First stop band for sound in a laminate of three layers

Longitudinal waves cross an infinite laminate of period 1, obeying −(p u′)′ = λ w u with λ = (2πν)². Its layers have thicknesses d = 0.2, 0.7 and 0.1, moduli p = 20, 1 and 1, and densities w = 5, 2 and 1. Bound the frequencies ν₁ and ν₂ at the edges of the first gap.

Bounds are rounded outwards (lower ones down, upper ones up). Percentages come from the printed numbers, and those after “at least” are rounded down.

The edges are the two lowest antiperiodic eigenvalues λⱼ = 1/xⱼ, and by Hadamard's theorem the period's transfer matrix has (2 + tr T)/4 = Π(1 − λxⱼ). A layer with r = d/p, m = wd and φ² = λrm multiplies (u, pu′) by [[cos φ, r sin φ/φ], [−λm sin φ/φ, cos φ]]. The running product T is a power series with exact rational coefficients, shown here cut short and rounded:

through layer | r | m | T₁₁ | T₁₂ | T₂₁ | T₂₂
1 | 0.01 | 1 | 1 − 0.005λ + 4.1667×10⁻⁶λ² | 0.01 − 1.6667×10⁻⁵λ | −λ + 0.0016667λ² | 1 − 0.005λ + 4.1667×10⁻⁶λ²
2 | 0.7 | 1.4 | 1 − 1.195λ + 0.15797λ² | 0.71 − 0.12275λ | −2.4λ + 0.72733λ² | 1 − 0.509λ + 0.044781λ²
3 | 0.1 | 0.1 | 1 − 1.44λ + 0.23708λ² | 0.81 − 0.17737λ | −2.5λ + 0.859λ² | 1 − 0.585λ + 0.059723λ²

The full, unrounded product has
(2 + tr T)/4 ≈ 1 − 0.50625 λ + 0.07420167 λ² − 0.004017036 λ³ + 0.0001110513 λ⁴ − 1.853664×10⁻⁶ λ⁵ + …

The xⱼ are the Green's operator's eigenvalues, all positive, and Newton's identities give its traces sₙ = Σ xⱼⁿ:
s₁ = Σr Σm/4 = 0.81×2.5/4 = 0.50625
s₂ ≈ 0.50625 s₁ − 0.07420167 × 2 ≈ 0.1078857
s₃ ≈ 0.50625 s₂ − 0.07420167 s₁ + 0.004017036 × 3 ≈ 0.02910365
s₄ ≈ 0.50625 s₃ − 0.07420167 s₂ + 0.004017036 s₁ − 0.0001110513 × 4 ≈ 0.008317843
s₅ ≈ 0.50625 s₄ − 0.07420167 s₃ + 0.004017036 s₂ − 0.0001110513 s₁ + 1.853664×10⁻⁶ × 5 ≈ 0.002437798

Since x₁ ≤ s₁, ν₁ ≥ 0.223 (Lyapunov, Krein). The ratio sₙ/sₙ₋₁ bounds x₁ from below, being a weighted mean of the xⱼ. Likewise the roots of (s₃ − xs₂)(s₅ − xs₄) = (s₄ − xs₃)² are Ritz values, and bound x₁ and x₂ from below. From these s₂ to s₅, x² − 0.415538x + 0.0349985 ≈ 0, so x₁ ≥ 0.29815 and x₂ ≥ 0.117. Each leaves less of s₅ for the other: x₁⁵ + x₂⁵ ≤ s₅, with x₂ ≤ x₁, gives x₁ ≤ 0.29966 and x₂ ≤ 0.153. The exact traces confirm all four. Without rounding, in terms of ν = 1/(2π√x), and ending at other traces, against a true gap of about 0.14709 (uncertified, from the roots of 2 + tr T):

last trace | ν₁ | ν₂ | share of the gap proved
1 | ≥ 0.223 | ≥ 0.316 | none
2 | [0.277, 0.345] | ≥ 0.330 | none
3 | [0.286, 0.307] | ≥ 0.346 | 26.5%
4 | [0.2896, 0.2956] | [0.367, 0.672] | 48.5%
5 | [0.29074, 0.29148] | [0.407, 0.465] | 78.5%
6 | [0.290945, 0.291005] | [0.430, 0.443] | 94.5%
7 | [0.2909632, 0.2909680] | [0.4366, 0.4388] | 99.0%
8 | [0.2909646, 0.2909651] | [0.43779, 0.43819] | 99.8%
9 | [0.2909648, 0.2909649] | [0.438006, 0.438078] | 99.97%

Nine traces take 31 ms and forbid 0.2909649 < ν < 0.438006, a band 40% as wide as its central frequency. By their upper bounds, the two edges supply at least 59% and 26% of s₁, and 92% and 7.9% of s₃. The travel time is Σ√(rm) ≈ 0.100 + 0.990 + 0.100, so Bragg's condition gives ν ≈ 0.420, inside the gap.